Deep tunnelling of CD₃ in 2-fluoro-3-methylfuran

The CD₃ group of 2-fluoro-3-methylfuran (SMILES Cc1ccoc1F) turns about its C–C bond. In cm⁻¹, on 2π-periodic functions,

H = −2.77 d²/dφ² + V, V = 244(1 − cos 3φ)/2 − 4(1 − cos 6φ)/2.

V was fitted to MP2/def2-TZVP energies along a relaxed scan, and F = 2.77 comes from the reduced moment of inertia; the rounded numbers define H.

The ground state, of energy E₀, has period 2π/3. The lowest level whose state gains a phase exp(2πi/3) over that angle lies higher by δ. Bound δ without subtracting two energies. All claims are about this model, not about experiment.

Bounds on E₀, δ and the integrals M and R are rounded outwards (lower ones down, upper ones up), but the tabulated q± and ψ± to the nearest. Ratios, percentages and bounds on δ come from the printed numbers.

Put θ = 3φ, let ψ be the ground state, and write M = ∫ψ² dθ and R = ∫ψ⁻² dθ over one period. Write the other state as fψ, with f(θ + 2π) = exp(2πi/3)f(θ). Then δ = min 24.93∫ψ²|f′|²/∫ψ²|f|². Over any period f changes by √3|f|, so by Cauchy–Schwarz 3|f|² ≤ R∫ψ²|f′|², and δ ≥ 74.79/(MR). Since 4·4 < 244, V rises all the way from θ = 0 to π, and ψ falls. Now try f = 1 + (exp(2πi/3) − 1)t, with t(θ) = R⁻¹∫₀^θ ψ⁻². It has |f|² = 1 − 3t(1 − t), and ψ²t ≤ θ/R up to π, so ∫ψ²|f|² ≥ M − 3π²/R and δ ≤ 74.79/(MR − 3π²).

A rough E₀ is enough. With c = cos θ, exp(1.4c) has local energy 69.1372 − 87.098c + 52.8628c² ≥ 33.2, which is Barta's lower bound. The state cos^6(θ/2) has ⟨c⟩ = 6/7 and energy 24.93·6²/44 + 244/14 − 4·13/(7·8) ≈ 20.40 + 17.43 − 0.93. So 33.2 ≤ E₀ ≤ 36.9.

Start at the barrier top with ψ = 1, ψ′ = 0, and follow ψ″ = qψ, q = (V − E₀)/24.93, into the well. By Sturm's comparison a larger q makes ψ larger. On 4 steps of 45°, use q₊ = (max V − 33.2)/24.93 or q₋ = (min V − 36.9)/24.93, with values of ψ± at each step's end:

θ | V | q₋ | q₊ | ψ₋ | ψ₊
180° to 135° | 244.0 to 206.3 | 6.794 | 8.456 | 3.94 | 4.96
135° to 90° | 206.3 to 118.0 | 3.253 | 6.942 | 19.3 | 40.8
90° to 45° | 118.0 to 33.7 | −0.1270 | 3.402 | 46.0 | 209
45° to 0° | 33.7 to 0.0 | −1.480 | 0.02138 | held | 520

The first entries are cosh(2.606π/4) and cosh(2.908π/4). ψ₋ is held constant from the step on which it would turn down, since the true ψ keeps rising. Integrating exactly, M ≤ 2∫ψ₊² ≤ 244000 and R ≤ 2∫ψ₋⁻² ≤ 0.774, which already proves δ ≥ 0.000396 cm⁻¹. The table refines the steps, and its starred rows use 36.359 ≤ E₀ ≤ 36.36, from 9 plane waves and a Schur complement.

steps | M | R | δ | upper/lower | time
4 | [5300, 244000] | [0.688, 0.774] | [0.000396, 0.0207] | 52 | 2 ms
20 | [30000, 73400] | [0.692, 0.706] | [0.00144, 0.00361] | 2.5 | 3 ms
100 | [40100, 55900] | [0.6939, 0.7017] | [0.00190, 0.00270] | 1.42 | 9 ms
500 | [42400, 52900] | [0.6944, 0.7012] | [0.00201, 0.00255] | 1.27 | 40 ms
2500 | [42900, 52300] | [0.6945, 0.7011] | [0.00203, 0.00252] | 1.24 | 200 ms
2500* | [44150, 44410] | [0.700025, 0.700079] | [0.002405, 0.002423] | 1.0075 | 200 ms
20000* | [44259, 44293] | [0.7000476, 0.7000559] | [0.0024119, 0.0024162] | 1.0018 | 1.5 s

At 2500 steps the rough E₀ accounts for 97% of ln(upper/lower). In the end E₀ is known to 0.001 cm⁻¹ and δ to 4.3×10⁻⁶, or 0.18% of itself; subtraction would need both levels to 8 digits (uncertified, it gives 0.0024132). Half a tunnelling period of the CD₃ group in 2-fluoro-3-methylfuran is about 6.9×10⁻⁹ s. Mathieu's deep-well formula 149.58·√(2/π)·s^(3/4)·exp(−4√s), with s = 244/24.93 ≈ 9.78740 and the term −4(1 − cos 6φ)/2 ignored, gives 0.00243, or 1.01 times the lower bound.

Gaps and ratios use the printed bounds unless stated. Intermediate decimals and uncertified values are each rounded from full precision. The final bounds are the row with 20000 steps, and the worked staircase is the first row.